Glauber dynamics of the three-state Potts model on the breathing kagome lattice

Every site of the breathing kagome lattice (each site has 2 up-triangle bonds and 2 down-triangle bonds) has a colour a, b or c. A configuration's weight has a factor 3/4 per up-triangle bond with equal colours and 1/2 per down-triangle bond with equal colours. At rate 1 each site is redrawn given the rest. Bound the generator's least nonzero decay rate Δ, for all large periodic systems whose sides are multiples of 6 cells.

All bounds and ranges are rounded outwards (lower limits down, upper ones up). The percentage width comes from the printed bounds.

Dobrushin's bound. A one-site difference between two coupled copies heals at rate 1. It spreads to a neighbour no faster than its influence, the total variation by which it changes that neighbour's law. So Δ ≥ 1 − Σ influence. Throughout, outside neighbours are treated as independent, even if shared or adjacent, which only adds cases. A site's law, as one neighbour (the partner) changes, with one row for each value of its odds, up to symmetry:
other neighbours | odds a:b:c without the partner | odds if the partner is a, b, c | influence
up-triangle bond:
up-triangle a, down-triangle bc | 3:2:2 | 9:8:8, 6:3:4, 6:4:3 | 33/325
up-triangle a, down-triangle bb | 3:1:4 | 9:4:16, 12:3:16, 3:1:3 | 25/203
up-triangle a, down-triangle ab | 3:4:8 | 9:16:32, 3:3:8, 3:4:6 | 10/91
up-triangle a, down-triangle aa | 3:16:16 | 9:64:64, 3:12:16, 3:16:12 | 4/31
down-triangle bond:
up-triangle ab, down-triangle c | 3:3:2 | 3:6:4, 6:3:4, 3:3:1 | 3/13
up-triangle ab, down-triangle a | 3:6:8 | 3:12:16, 3:3:8, 3:6:4 | 24/91
up-triangle aa, down-triangle b | 9:8:16 | 9:16:32, 9:4:16, 9:8:8 | 344/1425
up-triangle aa, down-triangle a | 9:32:32 | 9:64:64, 9:16:32, 9:32:16 | 16/57
Here 1 − (2·4/31 + 2·16/57) gives Δ ≥ 0.180.

Pairs. Minus the generator is a sum H of projectors hₓ = 1 − (conditional average over site x), which commute unless adjacent, so H² ≥ H + Σ{h,h′} over bonds. Also {h,h′} ≥ −c(h + h′), with c the two sites' maximal correlation given the rest. The largest distinct values:
bond | their odds without each other | joint weights | c²
up-triangle | 3:16:16, 3:16:16 | [[27,192,192], [192,768,1024], [192,1024,768]] | 16/961
down-triangle | 9:32:32, 9:32:32 | [[81,576,576], [576,1024,2048], [576,2048,1024]] | 256/3249
So the largest c on each bond equals the largest influence, and this gains nothing on Dobrushin.

Clusters. A semidefinite program shares the products in H² among the connected sets of k sites, so that each set's Σb{h,h′} + Σah is ≥ 0 for every boundary. Then Δ ≥ 1 − Σa, summed over the sets that contain a site.
k | shapes | boundary cases | Δ ≥ (each a constant) | Δ ≥ (each a depends on the neighbours) | unknowns in the latter | seconds
2 | 2 | 342 | 0.180 | 0.293 | 108 | 0.5

Upper bound. Δ ≤ ⟨H²⟩/⟨H⟩ for any test function. Take Σεₓuₓ, with u = 1, 0, 0 on a, b, c and ε having phases in multiples of π/3 whose differences have mean cosine −1/2 on up-triangle bonds and −1/2 on down-triangle bonds (averaging over the pattern's symmetric images gives every such bond that mean). With dₓ = hₓuₓ, the ratio is 1 + 2Σ_bonds Re(ε*ε′)⟨dd′⟩/Σ_sites |ε|²⟨d²⟩. Each average lies between its extremes over all boundary conditions of a surrounding patch:
patch | ⟨d²⟩ | ⟨dd′⟩ up-triangle | ⟨dd′⟩ down-triangle | Δ ≤
7 sites (0.03 s) | 0.189 to 0.221 | 0.015 to 0.0204 | 0.0357 to 0.0484 | 0.771
10 sites (0.09 s) | 0.193 to 0.215 | 0.0157 to 0.0193 | 0.0366 to 0.047 | 0.757
12 sites (0.4 s) | 0.195 to 0.21 | 0.0158 to 0.0189 | 0.0373 to 0.0459 | 0.748
Per cell, the last is 1 + (−3·0.0158 − 3·0.0373)/(3·0.21). So 0.293 ≤ Δ ≤ 0.748, a width of 61% of the upper bound.